Handy–Bessis bounds for the well exp(x) + 0.5 exp(−x) + exp(−2x)

A particle on the whole line has H = p² + V, with V = exp(x) + 0.5 exp(−x) + exp(−2x) and ħ = 2m = 1. Bound the lowest level, E₀.

Bounds, including derived ones, are rounded outwards (lower ones down, upper ones up). Widths and widening factors come from the printed numbers.

In z = eˣ the potential is z + 0.5z⁻¹ + z⁻², and a prime is d/dx = z d/dz. The lowest state has no node, so μₜ = ∫zᵗψ dx are the moments of a positive measure. For a test function h, (H − E)h = R with
  R = −h″ + (z + 0.5z⁻¹ + z⁻² − E)h.
At E = E₀, ∫Rψ dx = 0. Taking h = zᵗ for any integer t gives
  μₜ₊₁ − [t² + E]μₜ + 0.5μₜ₋₁ + μₜ₋₂ = 0
With μ₀ = 1, in terms of E, μ₁ and μ₋₁,
  μ₋₂ = E − μ₁ − 0.5μ₋₁
  μ₋₃ = −1 − 0.5E + 0.5μ₁ + 1.25μ₋₁ + Eμ₋₁
  μ₂ = −0.5 + μ₁ + Eμ₁ − μ₋₁
  μ₋₄ = 0.5 + 4.25E + E² − 4.25μ₁ − Eμ₁ − 3.625μ₋₁ − Eμ₋₁

Their Hankel matrix must be positive, also when weighted by z. Where that fails, some h has R > 0, which the integral above forbids at E₀. At E = 2.9,
  h = z³ + 3000z² − 40000z + 244000 − 120000z⁻¹ + 20000z⁻²
  h″ = 9z³ + 12000z² − 40000z − 120000z⁻¹ + 80000z⁻²
  R = z⁴ + 2988.1z³ − 60699.5z² + 401501z − 844600 + 570000z⁻¹ + 46000z⁻² − 110000z⁻³ + 20000z⁻⁴
R is positive for z > 0, with minimum 2400 at z ≈ 1.42. As h > 0 too, the local energy E + R/h exceeds E, and E₀ > 2.9 (Barta).
At E = 3,
  h = z⁴ − 100z³ + 5000z² − 60000z + 303000 − 140000z⁻¹ + 20000z⁻² + 1000z⁻³
  h″ = 16z⁴ − 900z³ + 20000z² − 60000z − 140000z⁻¹ + 80000z⁻² + 9000z⁻³
  R = z⁵ − 119z⁴ + 6200.5z³ − 95049z² + 545400z − 1074000 + 671500z⁻¹ + 94000z⁻² − 142000z⁻³ + 20500z⁻⁴ + 1000z⁻⁵
R is positive for z > 0, with minimum 1200 at z ≈ 1.41. Also h > 0, so E₀ > 3.
At E = 8,
  h = z⁴ + 20000z³ − 1000000z² + 18700000z − 106500000 + 65000000z⁻¹ − 13000000z⁻² + 1000000z⁻³
  h″ = 16z⁴ + 180000z³ − 4000000z² + 18700000z + 65000000z⁻¹ − 52000000z⁻² + 9000000z⁻³
  R = z⁵ + 19976z⁴ − 1339999.5z³ + 30710001z² − 275280000z + 925350000 − 632550000z⁻¹ + 83000000z⁻² + 41500000z⁻³ − 12500000z⁻⁴ + 1000000z⁻⁵
R is positive for z > 0, with minimum 2.7×10⁶ at z ≈ 7.19. Here h changes sign at z ≈ 0.377 and 8.51. Kept only where h < 0, so that hR < 0, the test function is a trial state of energy below E, so E₀ < 8.
The table has the best bounds found as more moments are used, each with an exactly checked h. Diagonalization guides the search for E. The interval's width is relative to the first excitation energy, E₁ − E₀ ≈ 3.12.

moments | matrix size | E₀ | width | seconds
z⁻² to z² | 3 | ≥ 2.2 | — | 0.02
z⁻³ to z³ | 4 | ≥ 2.4 | — | 0.03
z⁻⁴ to z⁴ | 5 | ≥ 2.9 | — | 0.03
z⁻⁵ to z⁵ | 6 | [3.1, 6.9] | 1.2 | 0.05
z⁻⁶ to z⁶ | 7 | [3.31, 4.8] | 0.48 | 0.06
z⁻⁷ to z⁷ | 8 | [3.44, 4.7] | 0.40 | 0.07
z⁻⁸ to z⁸ | 9 | [3.46, 4.20] | 0.24 | 0.08
z⁻¹⁰ to z¹⁰ | 11 | [3.55, 3.98] | 0.14 | 0.1
z⁻¹² to z¹² | 13 | [3.63, 3.87] | 0.077 | 0.2
z⁻¹⁴ to z¹⁴ | 15 | [3.68, 3.82] | 0.045 | 0.2
z⁻¹⁶ to z¹⁶ | 17 | [3.712, 3.789] | 0.025 | 0.3

With moments from z⁻¹² to z¹²: leaving out the matrix weighted by z widens the interval to [2.9, 10.1], by a factor of 30.

Let E* be the lowest level for V = exp(x) + 0.25 exp(−x) + exp(−2x). With test functions h,
  R = −h″ + (z + 0.25z⁻¹ + z⁻² − E)h
  μₜ₊₁ − [t² + E]μₜ + 0.25μₜ₋₁ + μₜ₋₂ = 0
  μ₋₂ = E − μ₁ − 0.25μ₋₁
  μ₋₃ = (−16 − 4E + 4μ₁ + 17μ₋₁ + 16Eμ₋₁)/16
  μ₂ = −0.25 + μ₁ + Eμ₁ − μ₋₁
At E = 2.7,
  h = z³ + 2000z² − 30000z + 184000 − 77000z⁻¹ + 10000z⁻²
  h″ = 9z³ + 8000z² − 30000z − 77000z⁻¹ + 40000z⁻²
  R = z⁴ + 1988.3z³ − 43399.75z² + 295501z − 579300 + 310900z⁻¹ + 97750z⁻² − 74500z⁻³ + 10000z⁻⁴
R is positive for z > 0, with minimum 2100 at z ≈ 1.36. Also h > 0, so E* > 2.7.
At E = 8,
  h = z⁴ + 10000z³ − 500000z² + 9400000z − 57000000 + 45000000z⁻¹ − 11000000z⁻² + 1000000z⁻³
  h″ = 16z⁴ + 90000z³ − 2000000z² + 9400000z + 45000000z⁻¹ − 44000000z⁻² + 9000000z⁻³
  R = z⁵ + 9976z⁴ − 669999.75z³ + 15402501z² − 141715000z + 502850000 − 420850000z⁻¹ + 87250000z⁻² + 25250000z⁻³ − 10750000z⁻⁴ + 1000000z⁻⁵
R is positive for z > 0, with minimum 8.0×10⁵ at z ≈ 7.47. Here h changes sign at z ≈ 0.537 and 9.33, so E* < 8.
Moments from z⁻¹⁶ to z¹⁶ put E* in [3.524, 3.598], and E* − E₀ in [−0.265, −0.114].